Ground-space overlaps and the gap of a qubit chain with a matrix-product ground state

On an infinite chain with the states |0⟩, |1⟩, Ω has amplitudes ⋯A(s₁)A(s₂)⋯, where
A(0) = [[1,3], [1,2]]
A(1) = [[0,1], [−1,1]]
In H = Σhᵢ, each h projects 3 adjacent sites on the kernel of their density matrix in Ω. Bound the bulk gap Δ.

All bounds are rounded outwards (lower ones down, upper ones up). Percentages come from the printed bounds.

The entries of A(s₁)A(s₂)A(s₃) give the 3-site states that occur in Ω:
(1,1): 13|000⟩ − 9|001⟩ + |010⟩ − 4|011⟩ + 3|100⟩ − 2|101⟩ − |111⟩
(1,2): 30|000⟩ + 13|001⟩ − |010⟩ + |011⟩ + 7|100⟩ + 3|101⟩ − |110⟩
(2,1): 10|000⟩ − 7|001⟩ + |010⟩ − 3|011⟩ − |100⟩ + |101⟩ − |110⟩
(2,2): 23|000⟩ + 10|001⟩ + |011⟩ − 2|100⟩ − |101⟩ − 3|110⟩ − |111⟩
They span 4 of 8 dimensions. Products of length 2 span all 2×2 matrices and 3 sites have exactly 4 zero-energy states. So on any longer stretch those differ only by their end indices, and Ω is the infinite chain's only one.

Lower bounds. Let εₘ be the least nonzero level of m consecutive terms with open ends. Terms more than 2 apart commute, so their products are ≥ 0, and ‖h‖ ≤ 1. Squaring the block and adding its translates, as Knabe did, then gives Δ ≥ (mεₘ − 2²)/(m − 2). Gosset and Mozgunov's weights j(m + 1 − j) on the terms give (225/196)(ε₈ − 8/15) at m = 8. A semidefinite program also finds a γ for which H² − γH splits into positive m-term pieces and positive distant products, so Δ ≥ γ.
m | largest matrix | εₘ ≥ | Knabe | Gosset–Mozgunov | unknowns in the program | γ | seconds
3 | 32 | 0.8661 | none | none | 78 | 0.818406 | 0.03
4 | 64 | 0.8497 | none | none | 406 | 0.818436 | 0.1
5 | 128 | 0.8405 | 0.0675 | none | – | not run | <0.01
6 | 256 | 0.8349 | 0.252 | 0.0530 | – | not run | 0.03
7 | 512 | 0.8312 | 0.363 | 0.228 | – | not run | 0.2
8 | 1024 | 0.8286 | 0.438 | 0.338 | – | not run | 1

The transfer map E(X) = ΣA(s)XA(s)ᵀ is [[1,3,3,10], [1,2,2,7], [1,2,2,7], [2,1,1,5]] on X₁₁,X₁₂,X₂₁,X₂₂. From (x + 1)x²(x − 11) = 0 its top eigenvalue is λ = 11, with left eigenvector L = [[1,1], [1,4]] and right R = [[7,5], [5,4]]. The next in modulus is −1, so the correlation length is 0.417.

Inner products of n-site ground states are entries of Eⁿ:
E²: [[27,25,25,102], [19,18,18,73], [19,18,18,73], [14,15,15,59]]
E³: [[281,283,283,1130], [201,202,202,807], [201,202,202,807], [162,161,161,645]]
E⁴: [[3107,3105,3105,12422], [2219,2218,2218,8873], [2219,2218,2218,8873], [1774,1775,1775,7099]]
They fix δ = ‖G_XY G_YZ − G_XYZ‖, where G projects on the zero-energy states of adjacent stretches X, Y, Z. Following Fannes, Nachtergaele and Werner, cover the chain by blocks XY of m terms, s = |X| = |Z| sites apart. Each is at least εₘ(1 − G), and those projectors add up to an operator with gap at least 1 − 2δ. Averaging over the s placements gives Δ ≥ (s/m)εₘ(1 − 2δ):
3+2+3 sites: δ ≤ 0.091, Δ ≥ (3/3)·0.8661·0.818 ≥ 0.708
3+3+3 sites: δ ≤ 0.00828, Δ ≥ (3/4)·0.8497·0.98344 ≥ 0.626
4+3+4 sites: δ ≤ 0.00828, Δ ≥ (4/5)·0.8405·0.98344 ≥ 0.661
4+4+4 sites: δ ≤ 0.000752, Δ ≥ (4/6)·0.8349·0.998496 ≥ 0.555
5+4+5 sites: δ ≤ 0.000752, Δ ≥ (5/7)·0.8312·0.998496 ≥ 0.592
5+5+5 sites: δ ≤ 0.000069, Δ ≥ (5/8)·0.8286·0.999862 ≥ 0.517
Nachtergaele's martingale method instead sorts an excitation by the leftmost site Z at which it leaves the ground space. If YZ has n sites and m terms, X is infinite and δ√n < 1, then Δ ≥ εₘ(1 − δ√n)²/m:
∞+4+1 sites: δ ≤ 0.000782, δ√5 ≤ 0.002, Δ ≥ 0.8661·0.998²/3 ≥ 0.287
∞+5+1 sites: δ ≤ 0.000072, δ√6 ≤ 0.001, Δ ≥ 0.8497·0.999²/4 ≥ 0.212
∞+6+1 sites: δ ≤ 0.000007, δ√7 ≤ 0.001, Δ ≥ 0.8405·0.999²/5 ≥ 0.167
∞+7+1 sites: δ ≤ 0.000001, δ√8 ≤ 0.001, Δ ≥ 0.8349·0.999²/6 ≥ 0.138
∞+8+1 sites: δ ≤ 0.000001, δ√9 ≤ 0.001, Δ ≥ 0.8312·0.999²/7 ≥ 0.118
∞+9+1 sites: δ ≤ 0.000001, δ√10 ≤ 0.001, Δ ≥ 0.8286·0.999²/8 ≥ 0.103

One site has density matrix [[119,3], [3,2]]/121. A single mode Σₓe^(ikx)(Oₓ − ⟨O⟩)Ω is orthogonal to Ω, so Δ is at most its energy f/S, where f and S are the Fourier sums over all x of ⟨O₀†HOₓ⟩ and of the connected Cₓ = ⟨O₀†Oₓ⟩. Cₓ and S come from unrounded values. Leaving out each O that repeats a bound:
O | ⟨O⟩ | C₀, C₁, C₂ | f | k | S | Δ ≤
|0⟩⟨0| | 119/121 | 0.0163, 0.00799, 9/14641 | 0.0315 + 0.0298 cos k + 0.00146 cos 2k | 0 | 0.0334 | 1.88
|0⟩⟨1| | 3/121 | 0.0159, −20/14641, 0.00683 | 0.01797 + 0.002705 cos k + 0.01316 cos 2k | π | 0.03367 | 0.845
|1⟩⟨0| | 3/121 | 0.983, −20/14641, 0.00683 | 1.134 + 0.2948 cos k − 0.00001127 cos 2k | π | 1.001 | 0.839
Optimizing a plane wave of one tensor that replaces the A's on 1, 2, 3, 4, 5, 6 sites (4, 8, 16, 32, 64, 128 parameters, 0.09 s) gives Δ ≤ 0.818437, 0.818437, 0.818437, 0.818437, 0.818437, 0.818437 at k = π.

So 0.818436 ≤ Δ ≤ 0.818437, a width of under 0.001% of the upper bound. Overlapping blocks reach 87% of the upper bound, and the martingale method 35%.